Testing the correlations of five spins 1

Let Cᵢⱼ = ⟨Sᵢ·Sⱼ⟩, with ħ = 1. Does any state have these values?
  (a) C₁₂ = −1.4, C₁₃ = −1.4, C₁₄ = −0.3, C₁₅ = 0.7, C₂₃ = 1, C₂₄ = 0, C₂₅ = −1.4, C₃₄ = −0.3, C₃₅ = −1.6, C₄₅ = −0.4
  (b) C₁₂ = −1, C₁₃ = −0.7, C₁₄ = −0.3, C₁₅ = −1.2, C₂₃ = −0.2, C₂₄ = −1.8, C₂₅ = −0.7, C₃₄ = −0.6, C₃₅ = −0.5, C₄₅ = −0.6
  (c) C₁₂ = 0, C₁₃ = −0.3, C₁₄ = −1.3, C₁₅ = −0.7, C₂₃ = −1, C₂₄ = 0.3, C₂₅ = −0.3, C₃₄ = −0.5, C₃₅ = −1.2, C₄₅ = −0.2
  (d) C₁₂ = −1, C₁₃ = −1.7, C₁₄ = −0.2, C₁₅ = 0.1, C₂₃ = 0.2, C₂₄ = −0.4, C₂₅ = −0.7, C₃₄ = −0.1, C₃₅ = −1, C₄₅ = −1.1

(a) Each lies in a pair's range, [−2, 1]. The total spin S of a group fixes Σ Sᵢ·Sⱼ over its pairs at [S(S+1) − Σ s(s+1)]/2, and two groups with largest spins a ≥ b have a scalar product of at least −b(a + 1). So sums of C have floors, which the tables test on each group of sites.

For three sites, the sum over all pairs is at least (0 − 3·2)/2, at S = 0. The sum from each site in turn to the rest, such as C₁₂ + C₁₃, is at least (−1)·3.
sites | all pairs ≥ −3 | each site with the rest ≥ −3
1 2 3 | −1.8 | −2.8, −0.4, −0.4
1 2 4 | −1.7 | −1.7, −1.4, −0.3
1 2 5 | −2.1 | −0.7, −2.8, −0.7
1 3 4 | −2 | −1.7, −1.7, −0.6
1 3 5 | −2.3 | −0.7, −3, −0.9
1 4 5 | 0 | 0.4, −0.7, 0.3
2 3 4 | 0.7 | 1, 0.7, −0.3
2 3 5 | −2 | −0.4, −0.6, −3
2 4 5 | −1.8 | −1.4, −0.4, −1.8
3 4 5 | −2.3 | −1.9, −0.7, −2

For four sites, the sum over all pairs is at least (0 − 4·2)/2, at S = 0. The sum from each site in turn to the rest, such as C₁₂ + C₁₃ + C₁₄, is at least (−1)·4. The three ways of splitting them into two pairs give sums such as C₁₃ + C₁₄ + C₂₃ + C₂₄, of at least (−2)·3.
sites | all pairs ≥ −4 | each site with the rest ≥ −4 | two against two ≥ −6
1 2 3 4 | −2.4 | −3.1, −0.4, −0.7, −0.6 | −0.7, −1, −3.1
1 2 3 5 | −4.1 | −2.1, −1.8, −2, −2.3 | −1.1, −1.3, −5.8
1 2 4 5 | −2.8 | −1, −2.8, −0.7, −1.1 | −1, −1.1, −3.5
1 3 4 5 | −3.3 | −1, −3.3, −1, −1.3 | −1.5, −1.4, −3.7
2 3 4 5 | −2.7 | −0.4, −0.9, −0.7, −3.4 | −3.3, −1.1, −1

So no state has them: C₁₂ + C₁₃ + C₁₅ + C₂₃ + C₂₅ + C₃₅ = −1.4 − 1.4 + 0.7 + 1 − 1.4 − 1.6 = −4.1 is 2.5% beyond its floor.

(b) Each lies in a pair's range, [−2, 1].

sites | all pairs ≥ −3 | each site with the rest ≥ −3
1 2 3 | −1.9 | −1.7, −1.2, −0.9
1 2 4 | −3.1 | −1.3, −2.8, −2.1
1 2 5 | −2.9 | −2.2, −1.7, −1.9
1 3 4 | −1.6 | −1, −1.3, −0.9
1 3 5 | −2.4 | −1.9, −1.2, −1.7
1 4 5 | −2.1 | −1.5, −0.9, −1.8
2 3 4 | −2.6 | −2, −0.8, −2.4
2 3 5 | −1.4 | −0.9, −0.7, −1.2
2 4 5 | −3.1 | −2.5, −2.4, −1.3
3 4 5 | −1.7 | −1.1, −1.2, −1.1

So no state has them: C₁₂ + C₁₄ + C₂₄ = −1 − 0.3 − 1.8 = −3.1 is 3.3% beyond its floor, and is one of two sums in this table that fail.

(c) Each lies in a pair's range, [−2, 1].

sites | all pairs ≥ −3 | each site with the rest ≥ −3
1 2 3 | −1.3 | −0.3, −1, −1.3
1 2 4 | −1 | −1.3, 0.3, −1
1 2 5 | −1 | −0.7, −0.3, −1
1 3 4 | −2.1 | −1.6, −0.8, −1.8
1 3 5 | −2.2 | −1, −1.5, −1.9
1 4 5 | −2.2 | −2, −1.5, −0.9
2 3 4 | −1.2 | −0.7, −1.5, −0.2
2 3 5 | −2.5 | −1.3, −2.2, −1.5
2 4 5 | −0.2 | 0, 0.1, −0.5
3 4 5 | −1.9 | −1.7, −0.7, −1.4

For four sites, the sum over all pairs is at least (0 − 4·2)/2, at S = 0. The sum from each site in turn to the rest, such as C₁₂ + C₁₃ + C₁₄, is at least (−1)·4. The three ways of splitting them into two pairs give sums such as C₁₃ + C₁₄ + C₂₃ + C₂₄, of at least (−2)·3.
sites | all pairs ≥ −4 | each site with the rest ≥ −4 | two against two ≥ −6
1 2 3 4 | −2.8 | −1.6, −0.7, −1.8, −1.5 | −2.3, −2.8, −0.5
1 2 3 5 | −3.5 | −1, −1.3, −2.5, −2.2 | −2.3, −2.9, −1.8
1 2 4 5 | −2.2 | −2, 0, −1.2, −1.2 | −2, −0.6, −1.8
1 3 4 5 | −4.2 | −2.3, −2, −2, −2.1 | −3.7, −1.7, −3
2 3 4 5 | −2.9 | −1, −2.7, −0.4, −1.7 | −1.7, −2, −2.1

So no state has them: C₁₃ + C₁₄ + C₁₅ + C₃₄ + C₃₅ + C₄₅ = −0.3 − 1.3 − 0.7 − 0.5 − 1.2 − 0.2 = −4.2 is 5.0% beyond its floor.

(d) Each lies in a pair's range, [−2, 1].

sites | all pairs ≥ −3 | each site with the rest ≥ −3
1 2 3 | −2.5 | −2.7, −0.8, −1.5
1 2 4 | −1.6 | −1.2, −1.4, −0.6
1 2 5 | −1.6 | −0.9, −1.7, −0.6
1 3 4 | −2 | −1.9, −1.8, −0.3
1 3 5 | −2.6 | −1.6, −2.7, −0.9
1 4 5 | −1.2 | −0.1, −1.3, −1
2 3 4 | −0.3 | −0.2, 0.1, −0.5
2 3 5 | −1.5 | −0.5, −0.8, −1.7
2 4 5 | −2.2 | −1.1, −1.5, −1.8
3 4 5 | −2.2 | −1.1, −1.2, −2.1

sites | all pairs ≥ −4 | each site with the rest ≥ −4 | two against two ≥ −6
1 2 3 4 | −3.2 | −2.9, −1.2, −1.6, −0.7 | −2.1, −1.1, −3.2
1 2 3 5 | −4.1 | −2.6, −1.5, −2.5, −1.6 | −2.1, −1.7, −4.4
1 2 4 5 | −3.3 | −1.1, −2.1, −1.7, −1.7 | −1.2, −2.4, −3
1 3 4 5 | −4 | −1.8, −2.8, −1.4, −2 | −1.2, −2.8, −4
2 3 4 5 | −3.1 | −0.9, −0.9, −1.6, −2.8 | −2.2, −1.7, −2.3

So no state has them: C₁₂ + C₁₃ + C₁₅ + C₂₃ + C₂₅ + C₃₅ = −1 − 1.7 + 0.1 + 0.2 − 0.7 − 1 = −4.1 is 2.5% beyond its floor.